3-state Potts model on the three-layer fcc(100) film, with J₁, J₁′, J₁″, J₂ and J₂″

The infinite three-layer fcc(100) film consists of the integer points (x, y, z) with x + y + z even and z = 0, 2 (type A) or 1 (type B), with metric R² = x² + y² + z². Each site has one of 3 colours s, and H = Σ J δ(sᵢ, sⱼ), counting each pair once, with couplings labelled by symmetry class.

class | R² | example | pairs per site
1 | 2 | (0,0,0) to (1,0,1), A–B | 8/3
1′ | 2 | (0,0,0) to (1,1,0), A–A | 4/3
1″ | 2 | (1,0,1) to (0,1,1), B–B | 2/3
2 | 4 | (0,0,0) to (2,0,0), A–A, Δz = 0 | 4/3
2″ | 4 | (0,0,0) to (0,0,2), A–A, Δz = ±2 | 1/3

Bound the ground-state energy per site, E₀, for (J₁, J₁′, J₁″, J₂, J₂″) = (4, 3, 2, 3, 2), (6, 6, 6, 1, 4) and (6, 4, 2, 1, −1).

With spatial averages P = ⟨δ(sᵢ, sⱼ)⟩, the energy per site is E = (8/3)J₁P₁ + (4/3)J₁′P₁′ + (2/3)J₁″P₁″ + (4/3)J₂P₂ + (1/3)J₂″P₂″. An inequality that holds in every state of a small cluster can be averaged over all the cluster's symmetry images. That makes it a linear constraint on these moments in any configuration, periodic or not. Below, a, b, c, … are the values on a cluster's sites, in order, and brackets give the classes of their pairs. Each step adds a constraint that the last optimum violates, and minimizes E again. The steps were picked from a wider search, with the final certificate known.

For (4, 3, 2, 3, 2), E = (32/3)P₁ + 4P₁′ + (4/3)P₁″ + 4P₂ + (2/3)P₂″. Term by term, E ≥ 0 at the moments (P₁, P₁′, P₁″, P₂, P₂″) = (0, 0, 0, 0, 0).
On the tetrahedron a (0,0,0), b (2,0,0), c (1,1,0), d (1,0,1) [ad, bd, cd in class 1; ac, bc in 1′; ab in 2], unit weights give ⟨Σ N²⟩ = 4 + 6P₁ + 4P₁′ + 2P₂ ≥ 4+1+1, or L₁ = −1 + 3P₁ + 2P₁′ + P₂ ≥ 0. Here N is the total weight of the sites of one colour, and 3 integers with a given sum have the least Σ N² when as equal as possible. It was −1 at the last optimum; now linear programming gives E ≥ 2 at (0, 1/2, 0, 0, 0).
On the tetrahedron a (0,0,0), b (1,0,1), c (0,1,1), d (0,0,2) [ab, ac, bd, cd in 1; bc in 1″; ad in 2″], unit weights give ⟨Σ N²⟩ = 4 + 8P₁ + 2P₁″ + 2P₂″ ≥ 4+1+1, or L₂ = −1 + 4P₁ + P₁″ + P₂″ ≥ 0. It was −1; now E ≥ 8/3 at (0, 1/2, 0, 0, 1).
On the regular tetrahedron a (0,0,0), b (1,1,0), c (1,0,1), d (0,1,1) [ac, ad, bc, bd in 1; ab in 1′; cd in 1″], unit weights give ⟨Σ N²⟩ = 4 + 8P₁ + 2P₁′ + 2P₁″ ≥ 4+1+1, or L₃ = −1 + 4P₁ + P₁′ + P₁″ ≥ 0. It was −1/2; now E ≥ 3 at (0, 1/2, 1/2, 0, 1/2).
On a (0,0,0), b (−1,1,0), c (1,1,0), d (−1,0,1), e (1,0,1), f (0,1,1), g (0,0,2), with [ab] for δ(a, b), add these lines, whose means follow the arrows:
  2[af] + [ad] + [ae] + [bd] + [bf] + [ce] + [cf] + [dg] + [eg] + [fg] → 11P₁
  [ab] + [ac] → 2P₁′
  [df] + [ef] → 2P₁″
  [bc] → P₂
  [ag] → P₂″
Over 3⁷ states the least sum is 3, so L₄ = −3 + 11P₁ + 2P₁′ + 2P₁″ + P₂ + P₂″ ≥ 0. It was −1/2; now E ≥ 19/6 at (1/4, 1/8, 0, 0, 0).
On a (1,−1,0), b (0,0,0), c (2,0,0), d (1,1,0), e (1,0,1) [ae, be, ce, de in 1; ab, ac, bd, cd in 1′; ad, bc in 2], unit weights give ⟨Σ N²⟩ = 5 + 8P₁ + 8P₁′ + 4P₂ ≥ 4+4+1, or L₅ = −1 + 2P₁ + 2P₁′ + P₂ ≥ 0. It was −1/4; now E ≥ 10/3 at (0, 1/2, 1/2, 0, 1).
The certificate is E − 10/3 = (2/3)L₄ + (4/3)L₅ + (2/3)P₁ + 2P₂, in which no term is negative. From above, a search of periodic cells suggests colour 1 at (0,0,0), (0,2,2); colour 2 at (1,0,1), (0,1,1); otherwise colour 3, with periods (1,1,0), (2,−2,0) (6-site cell). Per cell 0 of 16, 4 of 8, 4 of 4, 0 of 8 and 0 of 2 pairs are alike, and the moments are (0, 1/2, 1, 0, 0), so E₀ = 10/3.
Relative to the ordering energy (a uniformly random configuration’s energy minus this one’s), 62/9 − 10/3 = 32/9, the gap went 94%, 38%, 19%, 9.4%, 4.7%, 0, and dropping one constraint reopens it to 9.4% (L₄) or 4.7% (L₅). The simpler choice of colour 1 at (0,0,2); colour 2 at (0,1,1); otherwise colour 3, with periods (1,1,0), (1,−1,0) (3-site cell) has moments (0, 1, 1, 1, 0), so the certificate's nonzero terms are L₄ = 2, L₅ = 2 and P₂ = 1, and it lies (2/3)·2 + (4/3)·2 + 2·1 = 6 above the lower bound.

For (6, 6, 6, 1, 4), E = 16P₁ + 8P₁′ + 4P₁″ + (4/3)P₂ + (4/3)P₂″. With L₁ to L₅, E ≥ 14/3 at (1/4, 0, 0, 1/2, 0).
The certificate is E − 14/3 = (4/3)L₂ + 2L₃ + (4/3)L₅ + (10/3)P₁′ + (2/3)P₁″. Take colour 1 where y − z ≡ 0 mod 3; colour 2 for 1; otherwise colour 3 (9-site cell). Per cell 6 of 24, 0 of 12, 0 of 6, 6 of 12 and 0 of 3 pairs are alike, which matches the optimum, so E₀ = 14/3.
Relative to the ordering energy, 92/9 − 14/3 = 50/9, dropping one constraint reopens the gap to 9.8% (L₃) or 6.0% (L₅). Dropping just L₂ costs nothing. For general couplings the multipliers are J₂″/3 on L₂, (2J₁ − 2J₂ − J₂″)/3 on L₃, 4J₂/3 on L₅, (4J₁′ + J₂″ − 2J₁ − 6J₂)/3 on P₁′ and (2J₁″ + 2J₂ − 2J₁)/3 on P₁″. Varying J₂″ alone, the proof holds for 0 ≤ J₂″ ≤ 10. Below 0 the structure is beaten by colour 1 where 3x + y ≡ 0, 5 mod 6; colour 2 for 1, 2; otherwise colour 3 (9-site cell), with moments (1/4, 0, 0, 1/2, 1).

For (6, 4, 2, 1, −1), E = 16P₁ + (16/3)P₁′ + (4/3)P₁″ + (4/3)P₂ − (1/3)P₂″. With L₁ to L₅, E ≥ 7/3 at (0, 0, 1, 1, 1).
The certificate is E − 7/3 = (4/3)L₃ + (4/3)L₅ + 8P₁ + (4/3)P₁′ + (1/3)(1 − P₂″). Take colour 1 at (0,0,0), (0,0,2); colour 2 at (1,1,0), (1,1,2); otherwise colour 3, with periods (2,0,0), (0,2,0) (6-site cell). Per cell 0 of 16, 0 of 8, 4 of 4, 8 of 8 and 2 of 2 pairs are alike, which matches the optimum, so E₀ = 7/3.
Relative to the ordering energy, 71/9 − 7/3 = 50/9, dropping one constraint reopens the gap to 12% (L₃). Dropping just L₅ costs nothing. As P₂ = 1 + L₅ − 2P₁ − 2P₁′, and P₂ ≤ 1 always, any configuration within ε of E₀ has 1 − (3/2)ε ≤ P₂ ≤ 1.

The searches whose results were kept took 0.2 s.